Bounds on the magnetization of the extended Hubbard model of poly(3,4-thienylene)

An infinite chain of C4H2S units is modelled by one π orbital on each of the sites A, B, C, D (carbon); E (sulfur). Each cell's bonds, with the far end's cell offset in brackets, are of four types:
  α: A–B, C–D, with t = 2.6
  β: B–C, with t = 2.2
  γ: C–B(1), with t = 2.2
  δ: A–E, D–E, with t = 1.7
Coordination numbers are 2 for A, D and E, and 3 for B and C.

  H = Σ_bonds [−t T_ij + V q_i q_j] + Σ_sites (U/2) q_i²,

with T_ij = Σ_σ (c†_iσ c_jσ + h.c.) and q_i = n_i − Z_i. Here V = 3 and U = 8; Z = 1 on A, B, C and D; Z = 2 on E. Energies are in eV. There is n = 1 electron per site (the neutral chain has 6 per cell, so it is doped). Let m be twice the total Sᶻ per site, and e(m) the lowest energy per site at that m. How large can m be in a ground state, with and without a field term −b m?

Bounds are rounded outwards (lower ones down, upper ones up), and the lines' intercepts down. Percentages come from the printed numbers, and the percentage of saturation is rounded up.

Lower bounds come from Anderson's argument. In a symmetry-averaged state equivalent terms have equal means, so one cell of H − μ Σ q_i − 2bSᶻ has the same mean as any cluster operator h with the same total coefficient for each type of term. That mean is at least the lowest level of h over all particle numbers, or the sum of these if several clusters share h. The equivalent sites are A ~ D and B ~ C. The coefficients are optimized on the sites B0 C0 D0 B1 (I) and A0 B0 D0 E0 (II), and then on C0 A1 B1 C1 D1 E1 B2, in 3 s a point. Sites are named by position, so B1 is site B of cell 1. Upper bounds are from matrix-product states of bond dimension up to 56. The gap between the two is given relative to the energy 2.252 that the lowest trial state gains over uncorrelated sites, filled at random so as to minimize just the on-site terms. These have energy 0.925.

At m = 1/5, with sites numbered from 1 as listed, the coefficients on four sites, at μ = −3 and b = 0.98, round to
  h on I = −3.52 T_23 − 2.2 T_12 − 2.2 T_24 + 2.49 q_3² + 0.58 q_1² + 6.38 q_2² + 0.58 q_4² + 4 q_2 q_3 + 3 q_1 q_2 + 3 q_2 q_4 + 1.46 q_3 + 0.55 q_1 + 4.2 q_2 + 0.55 q_4 − 0.76 Sᶻ_3 + 0.05 Sᶻ_1 − 2.89 Sᶻ_2 + 0.04 Sᶻ_4.
  h on II = −1.68 T_12 − 2.03 T_14 − 1.37 T_34 + 5.24 q_1² + 0.27 q_3² + 0.46 q_2² + 4 q_4² + 2 q_1 q_2 + 5.15 q_1 q_4 + 0.85 q_3 q_4 + 4.21 q_1 + 0.33 q_3 + 0.7 q_2 + 3 q_4 − 2.37 Sᶻ_1 − 0.79 Sᶻ_3 − 1.12 Sᶻ_2 − 1.96 Sᶻ_4.
With 0, 1, 2, … electrons the lowest levels are about 13.27, −2.34, −7.607, −7.43, −7.606, −7.604, −6.99, 3.44, 26.79 on I; 24.73, 7.18, −1.84, −4.84, −5.067, −5.062, −3.59, −0.27, 13.21 on II. The proved minima give e ≥ [−7.6068 − 5.0674 + 3 + 0.98]/5 ≥ −1.739.

At m = 13/15, the coefficients on four sites, at μ = −2.55 and b = 4.29, round to
  h on I = −0.87 T_23 − 2.2 T_12 − 2.2 T_24 + 1.75 q_3² + 1.26 q_1² + 5.77 q_2² + 1.26 q_4² + 6.63 q_2 q_3 + 3 q_1 q_2 + 3 q_2 q_4 + 1.1 q_3 + 1.26 q_1 + 2.13 q_2 + 1.25 q_4 − 2.1 Sᶻ_3 − 2.93 Sᶻ_1 − 6.77 Sᶻ_2 − 2.92 Sᶻ_4.
  h on II = −4.33 T_12 − 2.24 T_14 − 1.16 T_34 + 5.78 q_1² + 0.47 q_3² − 0.29 q_2² + 4 q_4² − 0.63 q_1 q_2 + 4.88 q_1 q_4 + 1.12 q_3 q_4 + 2.59 q_1 + 1.41 q_3 + 0.46 q_2 + 2.55 q_4 − 13.5 Sᶻ_1 − 1.56 Sᶻ_3 − 4.54 Sᶻ_2 − 8.58 Sᶻ_4.
The levels are about 16.93, −3.40, −7.364, −7.363, −7.361, −5.63, −3.80, 3.89, 28.41 on I; 23.77, 1.65, −11.58, −12.48, −12.647, −12.639, −11.38, −6.65, 9.79 on II. The proved minima give e ≥ [−7.3638 − 12.6472 + 2.55 + 4.29 × 13/3]/5 ≥ 0.225. A separate certificate, not shown, has less rounded coefficients, and its own minima over all particle numbers give 0.227.

The table's other lower bounds, including all those on 7 sites, come from separate certificates that are not shown. Unless stated otherwise, what follows uses the better lower bound in each row. Full polarization is m = 1. Each certificate holds at every m, as a line of slope b below e(m).
m | lower bound, 4 sites | lower bound, 7 sites | upper bound | gap | the better bound's line
0 | −1.849 | −1.499 | −1.321 | 7.9% | −1.499
1/5 | −1.739 | −1.428 | −1.327 | 4.5% | −1.699 + 1.353m
2/5 | −1.437 | −1.061 | −0.937 | 5.5% | −1.867 + 2.013m
3/5 | −0.859 | −0.620 | −0.531 | 4.0% | −2.141 + 2.535m
4/5 | −0.059 | 0.008 | 0.074 | 2.9% | −3.159 + 3.958m
13/15 | 0.227 | 0.272 | 0.309 | 1.6% | −3.159 + 3.958m
The fully polarized state is a single product state, with e(1) = 0.8 exactly.

Without a field, no line may lie above a trial energy at the ground state's m. Here the state with m = 1/5 reaches −1.327, so m ≤ (−1.327 + 1.867)/2.013 ≤ 0.27. That is 27% of saturation at most. By convexity and spin reversal e(0) is the minimum, so full polarization costs at least 0.800 + 1.327 = 2.127 and at most 0.800 + 1.499 = 2.299 eV per site. To beat the state with m = 13/15, saturation needs b ≥ (0.800 − 0.309)/(2/15) ≥ 3.682.

In a field, m minimizes e − bm. A line a + sm and a trial value Φ of e − bm then require a + (s − b)m ≤ Φ.
  At b = 0.8 the state with m = 1/5 reaches −1.487, so m ≤ (−1.487 + 1.867)/(2.013 − 0.8) ≤ 0.32.
  At b = 1.6 the state with m = 1/5 reaches −1.647, so m ≥ (−1.647 + 1.499)/(0 − 1.6) ≥ 0.09 and m ≤ (−1.647 + 2.141)/(2.535 − 1.6) ≤ 0.53.
  At b = 2.4 the state with m = 3/5 reaches −1.971, so m ≥ (−1.971 + 1.867)/(2.013 − 2.4) ≥ 0.26 and m ≤ (−1.971 + 3.159)/(3.958 − 2.4) ≤ 0.77.
  At b = 3.2 the state with m = 4/5 reaches −2.486, so m ≥ (−2.486 + 1.867)/(2.013 − 3.2) ≥ 0.52 and m ≤ (−2.486 + 3.159)/(3.958 − 3.2) ≤ 0.89.

Convexity also brackets the field that holds a given m between chords (lower limits under 0.01 are left out):
  m = 1/5: b ≤ (−0.531 + 1.428)/0.4 ≤ 2.25
  m = 2/5: b ≥ (−1.061 + 1.327)/0.2 ≥ 1.33 and b ≤ (−0.531 + 1.061)/0.2 ≤ 2.65
  m = 3/5: b ≥ (−0.620 + 1.327)/0.4 ≥ 1.76 and b ≤ (0.074 + 0.620)/0.2 ≤ 3.47
  m = 4/5: b ≥ (0.008 + 0.531)/0.2 ≥ 2.69 and b ≤ (0.800 − 0.008)/0.2 ≤ 3.96
  m = 13/15: b ≥ (0.272 + 0.531)/(4/15) ≥ 3.01 and b ≤ (0.800 − 0.272)/(2/15) ≤ 3.96